Error bounds on the quadrupole moment Θ_xx of 1,2,4,5-tetrazine

1,2,4,5-Tetrazine, C₂H₂N₄, is the planar ring N–N–CH–N–N–CH, numbered 1 to 6 in that order. The ring atoms lie on a circle in the yz plane, with z pointing from its centre to the middle of N1–N2 and numbers increasing from +z towards +y, and outside bonds are radial. Its bonds, and their symmetric copies, are N1–N2 = 1.31, N2–C3 = 1.33 and C–H = 1.09 Å. Ĥ is the Coulomb Hamiltonian of 6 π electrons (36 more are frozen) in 6 orbitals: π₁² π₂² π₃² of Hartree–Fock (RHF) in cc-pVDZ, and the 3 virtual π combinations closest to the STO-3G space. Its rounded integrals define a finite-basis problem, not the continuum one. Energies are in mEh, with totals counted from E(RHF) = −294.611 Eh. The Fock levels are π₁ −645, π₂ −489, π₃ −436 (31% each on C3 and C6), π₄ 112, π₅ 164 (35% each on C3 and C6) and π₆ 373 (19% each on C3 and C6). Percentages are uncertified weights of orbitals on atoms and, below, of vectors in excitations i → a of the RHF determinant (only the largest are listed).

ψ is the lowest of 52 ¹Ag states (in D₂h), and A is the quadrupole moment Θ_xx, ½Σq(3x² − r²) over all charges q, about the centre of nuclear charge (in ea₀²). Operators are projected on these states. Atomic orbitals are the valence STO-3G functions, projected on the active orbitals and Löwdin-orthogonalized. Enclose ⟨A⟩ in ψ from the means E, a and standard deviations σ, Δ of Ĥ, A in trial states φ: configuration interaction truncated by excitation rank. A sharp floor under the second level may be used. Bounds are rounded outwards. Widths are taken from the printed bounds; other table entries, intermediate steps and diagnostics use unrounded values.

As an exception, ratios quoted in the text come from the printed numbers. Bounds on sin θ are rounded up, and the worst-case cos θ down.

The one-electron matrix of A has the rounded eigenvalues 1.282, 1.706, 1.86, 2.568, 2.625, 2.806, and the nuclei and frozen electrons add −8.143. Filling the unrounded ones from either end with 3 pairs gives A₋ = 1.55 ≤ A ≤ A₊ = 7.86. Shell by shell, RHF gives −8.143 (nuclei and frozen electrons) + 2×1.320 (π₁) + 2×1.860 (π₂) + 2×1.723 (π₃) ≈ 1.66. The determinant's Δ² = 2×0.217² (π₁ → π₅) + 2×0.135² (π₃ → π₆) ≈ 0.361², and its σ² = 263² is 19% π₂ π₃ → π₄ π₅, 16% π₁ π₂ → π₄ π₆ and 14% π₂² → π₄². The second ¹Ag level (25% π₃ → π₆), rounded down, is β = 292. A verified Cholesky factorization of Ĥ − β plus a rank-one term proves that only ψ lies below it (this step needs the whole matrix, and is not timed below).

Write ψ = φ cos θ + χ sin θ, with χ ⊥ φ. Any admixture of levels above β adds to the spread of φ's energy, so (Temple, Eckart) tan θ ≤ σ/(β − E), which for CISD is 94.63/(292 + 82.6): at worst, sin θ = 0.2450 and cos θ = 0.9695. If B ⪰ 0 has mean b in φ, Cauchy–Schwarz gives ⟨B⟩ ≥ ⟨ψ|B|φ⟩²/b ≥ (b cos θ − Δ sin θ)²/b for a positive bracket (Weinhold). Here a = 1.843 and Δ = 0.6405. For B = A − 1.55 the bracket is 0.293×0.9695 − 0.6405×0.2450 = 0.127, so ⟨A⟩ ≥ 1.55 + 0.127²/0.293 ≈ 1.60. For B = 7.86 − A the bracket is 6.017×0.9695 − 0.6405×0.2450 = 5.677, so ⟨A⟩ ≤ 7.86 − 5.677²/6.017 ≈ 2.51.

The same steps for each trial state, with the milliseconds taken to find it, give:
φ | dimension | ms | E | σ | a | Δ | sin θ ≤ | lower | upper
RHF | 1 | <0.1 | 0.0 | 263 | 1.664 | 0.361 | 0.669 | A₋ | 4.79
CISD | 18 | 0.1 | −82.6 | 94.6 | 1.843 | 0.640 | 0.245 | 1.60 | 2.51
CISDT | 34 | <0.1 | −83.9 | 87.1 | 1.849 | 0.648 | 0.226 | 1.62 | 2.44
CISDTQ | 49 | 0.1 | −89.0 | 13.0 | 1.883 | 0.701 | 0.0340 | 1.83 | 1.94
CISDTQ5 | 51 | 0.1 | −89.0 | 12.9 | 1.883 | 0.701 | 0.0338 | 1.83 | 1.94

The RHF value, 1.664, is first excluded by CISDTQ, and that proves that correlation in this space raises ⟨A⟩ by 0.16 to 0.28 ea₀². The width at CISDTQ5 is 50% of 0.220, the distance from RHF's 1.664 to the uncertified true 1.884.

Diagonalization (uncertified) gives E₀ = −89.08 and ⟨A⟩ = 1.8836, and locates the slack. For some of the trial states, the table compares the bound on sin θ that an exact E₀ would allow with the true value, and then shows what the error χ is made of and how much it changes ⟨A⟩:
φ | E − E₀ | Eckart's √((E − E₀)/(β − E₀)) | true sin θ | χ | cosine of χ and (A − a)φ | linear term, sin 2θ ⟨χ, Aφ⟩ | ⟨A⟩ − a
CISD | 6.5 | 0.14 | 0.074 | 65% quadruples | 0.25 | 0.023 | 0.041
CISDT | 5.1 | 0.12 | 0.064 | 88% quadruples | 0.25 | 0.021 | 0.035
CISDTQ | 0.065 | 0.014 | 0.0051 | 95% 6-fold excitations | 0.077 | 0.00055 | 0.00071
CISDTQ5 | 0.064 | 0.013 | 0.0051 | 97% 6-fold excitations | 0.084 | 0.00059 | 0.00074

At CISDT, the bound on sin θ is 3.5 times the truth: it allows for an error only 381 above E₀, while the root-mean-square excitation is 1370. For CISDT, (A − a)φ is 68% doubles and χ mainly quadruples, and taking the two as parallel overstates the linear term 4.0-fold.

With CISDTQ5's sin θ ≤ 0.0338, other observables are bounded too:
observable | range | RHF | a | Δ | lower | upper
electric field gradient at N2, Σq(3x² − r²)/r⁵ over all other charges q, about that nucleus, averaged over its D₂h images (in a.u.) | [−1.52, 1.97] | 0.986 | 0.930 | 0.566 | 0.889 | 0.970
π population of N1, the number of electrons in its atomic orbital, averaged over its D₂h images | [0.5, 1.5] | 1.037 | 1.032 | 0.202 | 1.017 | 1.047